Bazley's bounds for two particles on a sphere, with van der Waals repulsion

Two spin-½ fermions on the surface of a sphere in ℝ³ have H = −½(∇₁² + ∇₂²) + V, with V = 50/r⁶ along the chord r, for unit radius. E is the lowest level of symmetry ³P°, whose states are functions of r times z₁ − z₂.

Bounds are rounded outwards (lower ones down, upper ones up). Gaps come from the printed numbers.

Write the state as f(r) times the free state with orbital momenta 0 and 1. On f, H = 1 + K + V, and means ⟨…⟩ have the weight r³ on [0, 2]. Here Krᵏ = ¼k(k + 4) rᵏ − k(k + 2) rᵏ⁻², so Kr² = −8 + 3r². ⟨Krᵏ⟩ = 0 gives ⟨r²⟩ = 8/3, ⟨r⁴⟩ = 8, ⟨r⁶⟩ = 128/5, ⟨r⁸⟩ = 256/3 and ⟨r¹⁰⟩ = 2048/7.

K has eigenfunctions f₀ = 1 and f₁ = 1 − (3/8)r², at 0 and 3, and ⟨f₁²⟩ = ⟨1 − (3/4)r² + (9/64)r⁴⟩ = 1 − 2 + 9/8 = 1/8. If P projects on the first n, Schwarz's inequality gives Bazley's V ≥ P(PV⁻¹P)⁻¹P. K plus this smaller operator is an n × n matrix with all other levels untouched, so its levels are lower bounds. V⁻¹ = r⁶/50 needs
⟨f₀|r⁶|f₀⟩ = ⟨r⁶⟩ = 128/5
⟨f₀|r⁶|f₁⟩ = ⟨r⁶ − (3/8)r⁸⟩ = 128/5 − 32 = −32/5
⟨f₁|r⁶|f₁⟩ = ⟨r⁶ − (3/4)r⁸ + (9/64)r¹⁰⟩ = 128/5 − 64 + 288/7 = 96/35.
Normalized, V⁻¹ ≈ [[0.5120, −0.3620], [−0.3620, 0.4389]], which is inverted before rounding.
n = 1 gives the level 50/(128/5) ≈ 1.953 < 3, so E − 1 ≥ 1.953.
For n = 2, inverting and adding K gives [[4.6875, 3.8670], [3.8670, 8.4688]], with lowest eigenvalue 6.57815 − √(1.89065² + 3.8670²) ≈ 2.274 < 8, so E − 1 ≥ 2.273.

Against the weight's r³, ⟨r⁻⁶⟩ diverges, so first-order theory gives no upper bound. Here are the bounds on E − 1, with gaps relative to V's shift of this level, about 2.33.
n | lower | below the final upper bound
1 | 1.953 | 16%
2 | 2.273 | 2.3%
4 | 2.3242 | 0.11%
8 | 2.326743 | 0.0010%
16 | 2.326767279 | 3.6×10⁻⁶%
32 | 2.326767332 | 1.3×10⁻⁶%
Inner projections and Rayleigh–Ritz on 16 powers of r, odd ones included and the trial ones starting at r² (0.11 s), give 2.326767297 ≤ E − 1 ≤ 2.326767363. Altogether 3.326767332 ≤ E ≤ 3.326767363.